Combining N-representability conditions on a budget: the out-of-plane π and unpaired electrons of C₅²⁺ as a flat ring with equal angles and spacing 1.45 Å

C₅²⁺, as a flat ring with equal angles and spacing 1.45 Å. We keep 6 electrons in 6 localized ROHF/6-31G orbitals of the triplet, and freeze the other 22. Filled in the mean field: 1 = π(C1–C2), 2 = π(C4–C5). Half filled: 3 = sp(C3), 4 = p(C1) − p(C3) + p(C5). Empty: 5 = π*(C1–C2–C3), 6 = π*(C3–C4–C5).

H = Σ h_pq E_pq + ½ Σ (pq|rs)(E_pq E_rs − δ_qr E_ps), where E_pq = a_p†a_q + b_p†b_q, and a and b annihilate up and down electrons. Our bounds are for this finite model, defined by these rounded integrals, with h_pq = h_qp, (pq|rs) = (qp|rs) = (rs|pq) and all others zero. Repulsion integrals under 15 were replaced by their mean field. All energies are in millihartree.
h11 = −2467, h22 = −2467, h33 = −2508, h44 = −2453, h55 = −2143, h66 = −2143, h12 = −74, h14 = 97, h15 = 12, h16 = −37, h24 = 97, h25 = −37, h26 = 12, h45 = 51, h46 = 51, h56 = −96
(11|11) = 447, (11|22) = 242, (11|33) = 267, (11|44) = 310, (11|55) = 420, (11|66) = 262, (22|22) = 447, (22|33) = 267, (22|44) = 310, (22|55) = 262, (22|66) = 420, (33|33) = 664, (33|44) = 410, (33|55) = 307, (33|66) = 307, (44|44) = 390, (44|55) = 336, (44|66) = 336, (55|55) = 418, (55|66) = 288, (66|66) = 418
(14|14) = 50, (15|15) = 112, (16|16) = 22, (24|24) = 50, (25|25) = 22, (26|26) = 112, (34|34) = 31, (35|35) = 15, (36|36) = 15, (45|45) = 78, (46|46) = 78, (56|56) = 46
(11|15) = −41, (11|16) = −44, (11|25) = 33, (11|26) = 17, (11|45) = 64, (11|46) = −28, (22|15) = 17, (22|16) = 33, (22|25) = −44, (22|26) = −41, (22|45) = −28, (22|46) = 64, (33|14) = −68, (33|16) = 33, (33|24) = −68, (33|25) = 33, (33|45) = −102, (33|46) = −102, (33|56) = 78, (44|14) = −25, (44|15) = 15, (44|16) = 15, (44|24) = −25, (44|25) = 15, (44|26) = 15, (44|45) = −48, (44|46) = −48, (44|56) = 27, (55|16) = −34, (55|25) = 29, (55|26) = 21, (55|45) = 44, (55|46) = −34, (66|15) = 21, (66|16) = 29, (66|25) = −34, (66|45) = −34, (66|46) = 44
(12|15) = 20, (12|26) = 20, (14|15) = 55, (14|16) = −16, (14|24) = 28, (14|45) = 39, (14|46) = 28, (14|56) = −40, (15|56) = −33, (16|45) = −36, (16|56) = 15, (24|25) = −16, (24|26) = 55, (24|45) = 28, (24|46) = 39, (24|56) = −40, (25|46) = −36, (25|56) = 15, (26|56) = −33, (34|35) = −19, (34|36) = −19, (45|46) = 19, (45|56) = −37, (46|56) = −37

What is the best lower bound on the energy E of the lowest triplet that we can find, if the conditions that we add to P, Q and G may cost 2000 in all? The variational 2-RDM (two-electron reduced density matrix) lower bound, or bootstrap, is a semidefinite program. Its unknowns are the one- and two-body moments (expectation values), and it minimizes ⟨H⟩ under conditions that the true state meets. The moments that it finds, the minimizer, need not be those of any state. They can be taken real, and averaged over spin rotations and the changes of orbitals' signs that leave H unchanged. For an open shell, averaging over rotations makes the program smaller but the bound weaker. We start with the sum rules ⟨N⟩ = 6, ⟨E_pq N⟩ = 6⟨E_pq⟩ and ⟨S²⟩ = 2, and with ⟨O†O⟩ ≥ 0 for every O that removes two electrons (the P condition), adds two (Q) or moves one (G).

For orbital 1, say, n1 = E11, m1 = 2 − n1, q1 = n1 − 1, S1 is its spin, and z1 and s1 project on zero and single occupation. A configuration lists the number of electrons in each orbital. The upper bound comes from a truncated configuration-interaction (CI) trial state, here CISD (up to two electrons moved from 221100), at −10453.258. Its main configurations, with their weights rounded down, are 221100 86.5%, 021120 2.5%, 201102 2.5%, 121110 1.9%, 211101 1.9%, 021210 1.1%. We build several such states with the help of full CI, which is affordable here, and pick one with a small error. Full CI also guides the search, by showing how much is left to gain. Numbers are computed in floating point unless they are called proved. Proved bounds are rounded outwards. Unproved energies and gains can be off by 1 in their last digit, as we round them so that they add up. Working uses the printed numbers, an expectation value given without working uses the unrounded moments, and a 0 may be a small number rounded.

P, Q and G give −10494.218, which leaves a gap of 40.960. We show a few of the moments, rounded, in units of 10⁻³. We mostly pick ones that differ a lot from the trial state's, or that a test below depends on.
moment | meaning | trial state | minimizer
q4 | excess electrons in orbital 4 | 24 | 273
s4 | orbital 4 singly occupied | 959 | 699
z1 | π(C1–C2) empty | 38 | 68
z2 | π(C4–C5) empty | 38 | 68
S1·S3 | spin correlation of π(C1–C2) and sp(C3) | 0 | 73
S2·S3 | spin correlation of π(C4–C5) and sp(C3) | 0 | 73
E21 | an electron from π(C1–C2) to π(C4–C5) | 15 | 178
Against the trial state, the minimizer changes the terms of H that move no electrons by +106.39. Among the others, it saves most on moving an electron from π(C1–C2) to π(C4–C5) (−30.34), then an electron from orbital 4 to π*(C1–C2–C3) (−25.06), then an electron from orbital 4 to π*(C3–C4–C5) (−25.06).

Erdahl's T1 condition is ⟨O†O + OO†⟩ ≥ 0 for any sum O of products of three annihilators. The three-body terms cancel. T2 is like T1, but for products of a creator followed by two annihilators. The negative eigenvalues of the whole T1 matrix, over spin orbitals, add up to −980 in those units, with most weight on products of the orbitals 145 (10%), 246 (10%), 135 (9%) and 236 (9%). Those of T2 add up to −3463, led by 5†26 (4%), 6†15 (4%), 5†45 (3%) and 6†46 (3%).

To find the numbered tests, we scan thousands of simple inequalities at the minimizer, and pick a few that it breaks, favouring short ones with a large estimated gain.

(1) The spin of sp(C3) can couple to π(C4–C5) only while that holds one electron, and S2·S3 is −¾ in a singlet and ¼ in a triplet. So S2·S3 ≤ ¼ s2.
⟨¼ s2 − S2·S3⟩ = ¼(164) − 73 = −32, which is impossible. The trial state gives 7.2. Mixing in 32/39.2 ≈ 82% of the trial state would repair it, so alone it can close at most that much of the gap.

(2) While sp(C3) holds one electron, the other orbitals have spin ½ or 3/2, to make 1 in all. Then S3·S = ½(S² + S3² − (S − S3)²) is 1 or −½. So S3·S ≤ s3.
⟨S3·S⟩ = ⟨¾ s3 + S1·S3 + S2·S3 + S3·S4 + S3·S5 + S3·S6⟩ = ¾(996) + 73 + 73 + 177 + (−4) + (−4) = 1062
⟨s3 − S3·S⟩ = 996 − 1062 = −66, which is impossible. The trial state gives 1.4.

(3) The spin of sp(C3) can couple to π(C1–C2) only while that holds one electron. So S1·S3 ≤ ¼ s1.
⟨¼ s1 − S1·S3⟩ = ¼(164) − 73 = −32, which is impossible. The trial state gives 7.2.

(4) This tests the amplitude for moving two electrons from π(C1–C2) and π*(C1–C2–C3) to π(C4–C5) and π*(C3–C4–C5) with the T2 operators u = E31a5 and v = E32a6, writing (u,v) for ⟨u†v + vu†⟩.
(u,u) = ⟨½ m1 + ½ n5 + ½ m1q3 − ½ m1n5 − ½ q3n5 − 2 S1·S3⟩ = ½(300) + ½(164) + ½(−4) − ½(284) − ½(−6) − 2(73) = −55, which is already impossible
(v,v) = ⟨½ m2 + ½ n6 + ½ m2q3 − ½ m2n6 − ½ q3n6 − 2 S2·S3⟩ = ½(300) + ½(164) + ½(−4) − ½(284) − ½(−6) − 2(73) = −55, which is already impossible
(u,v) = ⟨½ E21E65⟩ = ½(22) = 11
For O = u − v, (O,O) = −55 + (−55) − 2(11) = −132, which is impossible. The trial state gives 50.

T2′ extends T2 by letting each of its two squares add its own single annihilators, on any of the same orbitals, to O. Braces limit O to some orbitals. Three sets in braces give the orbitals for each of O's three factors. Doublet or quartet limits O to that spin. We can ask that a few orbitals have a positive reduced density matrix, with only the electron numbers and spins that the other orbitals can complete. Its higher moments are new unknowns, shared with any other condition on those orbitals.
A condition's cost is its number of Lagrange multipliers: one for an equation or inequality, and r(r + 1)/2 for each spin block with r rows, which makes 2034 for P, Q and G. Its least eigenvalue is that of its matrix at the current minimizer, in the moments' units, with a row for each distinct product of operators. Its gain is the rise in the bound when we add it and solve again. A density matrix has a row for each allowed state. Higher moments are chosen to make the least eigenvalue as large as possible, even where kept conditions share them.
These are the candidates, each tried on its own. Some come from the tests. The others are of types drawn at random, with any orbitals picked from many choices for a large estimated gain, at this minimizer or at the one with another candidate added.
condition | cost | least eigenvalue | gain
(a) (1) alone | 1 | – | 0.878
(b) T2 on {3}†{1,2}{5,6} | 46 | −39 | 3.851
(c) quartet T2 on {1,2,4,5} | 300 | −21 | 1.950
(d) density matrices of {1,5,6}, {2,5,6} and {4,5,6} | 309 | −1.6 | 2.333
(e) density matrices of {1,2,3}, {1,3,4}, {2,3,4} and {3,5,6} | 412 | −4.6 | 5.635
(f) T2′ on {3}†{1,2,4}{2,4,5,6} | 573 | −52 | 7.371
(g) density matrix of {1,3,5,6} | 813 | −1.3 | 4.453
(h) T1 on {1,2,4,5,6} | 875 | −35 | 17.250

Do the gains add? We try some pairs.
conditions | cost | sum of their gains | gain together
(a) and (d) | 310 | 3.211 | 3.060
(a) and (g) | 814 | 5.331 | 5.815
(a) and (h) | 876 | 18.128 | 17.816
(b) and (e) | 458 | 9.486 | 5.636
(c) and (d) | 609 | 4.283 | 4.965
(c) and (e) | 712 | 7.585 | 6.533
(d) and (e) | 721 | 7.968 | 7.820
(d) and (g) | 1122 | 6.786 | 5.523
(d) and (h) | 1184 | 19.583 | 17.250
(e) and (h) | 1287 | 22.885 | 21.449
(f) and (h) | 1448 | 24.621 | 19.842
(g) and (h) | 1688 | 21.703 | 19.297
Of these pairs, (f) and (h) overlap most, by 4.779. (c) and (d) help each other most, by 0.682.

These are all the combinations that fit the budget and leave no room for another candidate.
conditions | cost | sum of their gains | gain together
(a), (b), (c), (d), (e) and (f) | 1641 | 22.018 | 10.961
(a), (b), (c), (d), (e) and (g) | 1881 | 19.100 | 9.593
(a), (b), (c), (d), (e) and (h) | 1943 | 31.897 | 21.450
(a), (b), (c), (f) and (g) | 1733 | 18.503 | 10.305
(a), (b), (c), (f) and (h) | 1795 | 31.300 | 19.849
(a), (b), (d), (f) and (g) | 1742 | 18.886 | 10.099
(a), (b), (d), (f) and (h) | 1804 | 31.683 | 19.842
(a), (b), (e), (f) and (g) | 1845 | 22.188 | 9.650
(a), (b), (e), (f) and (h) | 1907 | 34.985 | 21.570
(a), (b), (g) and (h) | 1735 | 26.432 | 20.021
(a), (c), (d), (f) and (g) | 1996 | 16.985 | 11.099
(a), (c), (g) and (h) | 1989 | 24.531 | 20.035
(a), (d), (g) and (h) | 1998 | 24.914 | 20.021
We keep (a), (b), (e), (f) and (h). Adding up the separate gains would have made the same choice.

The gap is now 19.390. What is still wrong with the minimizer? The unit is now 10⁻⁴.
moment | meaning | trial state | minimizer
q4 | excess electrons in orbital 4 | 237 | 1254
s4 | orbital 4 singly occupied | 9591 | 8414
E21 | an electron from π(C1–C2) to π(C4–C5) | 146 | 1018
E43E53 | electrons from sp(C3) to orbital 4 and from sp(C3) to π*(C1–C2–C3) | 0 | 97
E43E63 | electrons from sp(C3) to orbital 4 and from sp(C3) to π*(C3–C4–C5) | 0 | 97
Against the trial state, the minimizer changes the terms of H that move no electrons by +61.83. Among the others, it saves most on moving an electron from π(C1–C2) to π(C4–C5) (−16.58), then an electron from orbital 4 to π*(C1–C2–C3) (−11.66), then an electron from orbital 4 to π*(C3–C4–C5) (−11.61).

The negative eigenvalues of T1 add up to −777, led by 236 (11%), 135 (11%), 334 (7%) and 133 (6%). Those of T2 add up to −3120, led by 6†36 (4%), 5†35 (4%), 4†34 (3%) and 4†26 (3%).

(5) This tests the amplitude for moving two electrons from sp(C3) to orbital 4 and π*(C1–C2–C3) with the T2′ operators u = E43a3, v = q3a5 and w = q3a6.
(u,u) = ⟨½ − ½ s3 − ½ q3q4⟩ = 5000 − ½(9879) − ½(−22) = 71.5
(v,v) = ⟨1 − s3⟩ = 10000 − 9879 = 121
(w,w) = ⟨1 − s3⟩ = 10000 − 9879 = 121
(u,v) = ⟨−E43E53⟩ = −97
(u,w) = ⟨−E43E63⟩ = −97
(v,w) = 0
For O = 2u + v + w, (O,O) = 4(71.5) + 121 + 121 + 4(−97) + 4(−97) + 2(0) = −248, which is impossible. The trial state gives 0.

Leaving out each addition in turn would lose 0.000, 0.000, 1.728, 0.121 and 13.375. So T2 on {3}†{1,2}{5,6}, for one, could now be dropped. For comparison, P, Q and G would leave 18.041 with all of T1 at a cost of 2695, or 10.279 with all of T2′ at a cost of 30201.

For the member of the multiplet with Sz = S, which S₊ annihilates, instead of the average over rotations, P, Q and G alone would cost 5772 and leave an energy gap of 19.404.

For the conditions that we kept, the Lagrange multipliers write H as a constant plus terms with nonnegative expectation values (a sum-of-squares certificate, too long to print). Rounding them and the trial state, checking in exact arithmetic and rounding the result outwards proves −10472.648 ≤ E ≤ −10453.257.
Evaluating the certificate in the trial state shows where the remaining gap is, rounded so as to add up: 3.424 in P, 3.070 in Q, 6.809 in G, 0.936 in the density matrices of {1,2,3}, {1,3,4}, {2,3,4} and {3,5,6}, 0.445 in T2′ on {3}†{1,2,4}{2,4,5,6} and 4.706 in T1 on {1,2,4,5,6}. The other conditions have under 0.001 each. Full CI gives −10460.711, so 7.453 of the gap is the trial state's own error.